Local energies of the spin-(1, ½) Heisenberg chain with single-ion anisotropy

Each cell n ∈ ℤ has spins aₙ and bₙ of lengths 1 and ½ (ħ = 1), and

H = Σₙ [aₙ·bₙ + bₙ·aₙ₊₁ + 0.25 (aᶻₙ)²].

Bound the ground-state energy per cell, e, by Barta's inequality with Jastrow functions.

Bounds are rounded outwards (lower ones down, upper ones and ⟨H⟩ up), but values after ≈ are rounded to the nearest. Gaps come from the printed bounds.

Turning every aₙ by π about z leaves no positive off-diagonal element. The ground state is then nonnegative, so for any ψ > 0, e is an average of the local energy Hψ/ψ per cell over configurations, and at least its minimum. For spins of length s and z component m, put ψ = φ Π √binomial(2s, s + m). A step from m to m ± 1 then contributes s ∓ m in place of a square root. A pattern lists the sites in the order a₁, b₁, a₂, … and repeats. In patterns, +, 0 and − are m = 1, 0 and −1.

For φ = 1 the local energy is 1.25 on +↑, −2.75 on +↓, −1 on 0↑, −0.75 on +↑+↓ and −1.875 on +↓0↓, and a search of all patterns finds nothing lower than −2.75.

For φ = Πₙ u^((aᶻₙ)²), lowering aᶻₙ and raising bᶻₙ multiplies φ by u^(−2aᶻₙ + 1); lowering bᶻₙ and raising aᶻₙ₊₁, by u^(2aᶻₙ₊₁ + 1) (with the values before the move).

pattern | local energy | at u = 7/4
+↑ | 1.25 | 1.2500
+↓ | −0.75 − 2u⁻¹ | −1.8929
0↑ | −u | −1.7500
+↑+↓ | 0.25 − u⁻¹ | −0.3214
+↓0↓ | −0.375 − u⁻¹ − 0.5u | −1.8214

Each piece of the local energy depends on at most two consecutive spins, so a configuration is a path through overlapping words, and the lowest is a cycle. The table shows a few, including the lowest from a search of them all, the pattern +↓, so e ≥ −53/28 ≈ −1.8929.

For φ = Πₙ u^((aᶻₙ)²) v^(2 (aᶻₙbᶻₙ + bᶻₙaᶻₙ₊₁)), lowering aᶻₙ and raising bᶻₙ multiplies φ by u^(−2aᶻₙ + 1) v^(−2bᶻₙ₋₁ + 2aᶻₙ + 2aᶻₙ₊₁ − 1); lowering bᶻₙ and raising aᶻₙ₊₁, by u^(2aᶻₙ₊₁ + 1) v^(−2aᶻₙ − 2aᶻₙ₊₁ + 2bᶻₙ₊₁ − 1).

pattern | local energy | at u = 13/14, v = 7/9
+↑ | 1.25 | 1.2500
+↓ | −0.75 − 2u⁻¹v⁴ | −1.538201
0↑ | −u | −0.9286
+↑+↓ | 0.25 − u⁻¹v² | −0.4015
+↑−↓ | 0.25 − u⁻¹v⁻² | −1.5302
0↑0↓ | −uv⁻² | −1.5350

With words of four spins, the search finds no cycle below the pattern +↓, so e ≥ −1.5383.

A matrix-product state of bond dimension 32 gives e ≤ −1.322. Each row below optimizes one factor for every product of z components of its type and of even degree. Distances count places in the order above. The factors printed above were simplified, so a row of the same type can do better. A gap is the distance to −1.322 as a fraction of that bound's depth below the infinite-temperature energy of 1/6.

products | factors | e ≥ | gap | some lowest patterns | ⟨H⟩ in ψ | time
one site | 1 | −1.839 | 35% | 0↓, −↑ | −0.646 | 0.01 s
pairs, distance ≤ 1 | 3 | −1.537 | 14% | −↑, +↑−↓, +↓−↑ | −1.216 | 0.03 s
pairs, distance ≤ 2 | 5 | −1.417 | 6.4% | +↓, −↑, +↑−↓ | −1.245 | 0.02 s
pairs, distance ≤ 3 | 7 | −1.405 | 5.6% | +↓, −↑, 0↑0↓ | −1.278 | 0.04 s
pairs, distance ≤ 4 | 9 | −1.378 | 3.8% | +↓, −↑, 0↑0↓ | −1.284 | 0.2 s
degree ≤ 4, distance ≤ 2 | 9 | −1.396 | 5.0% | +↓, −↑, +↑−↓ | −1.217 | 0.06 s
degree ≤ 4, distance ≤ 3 | 19 | −1.366 | 3.0% | +↓+↓0↓, +↓0↑0↓, 0↑−↑0↓ | −1.296 | 0.3 s

So local energies and that state give −1.366 ≤ e ≤ −1.322. The lower bound comes from the optimized factors of the row “degree ≤ 4, distance ≤ 3”, by a separate certificate that is not printed. For comparison, locally translation-invariant density matrices on seven spins give e ≥ −1.336 (2 s), a gap of 0.014, which is 3.1 times narrower than the 0.044 of local energies. Altogether, with those density matrices, −1.336 ≤ e ≤ −1.322.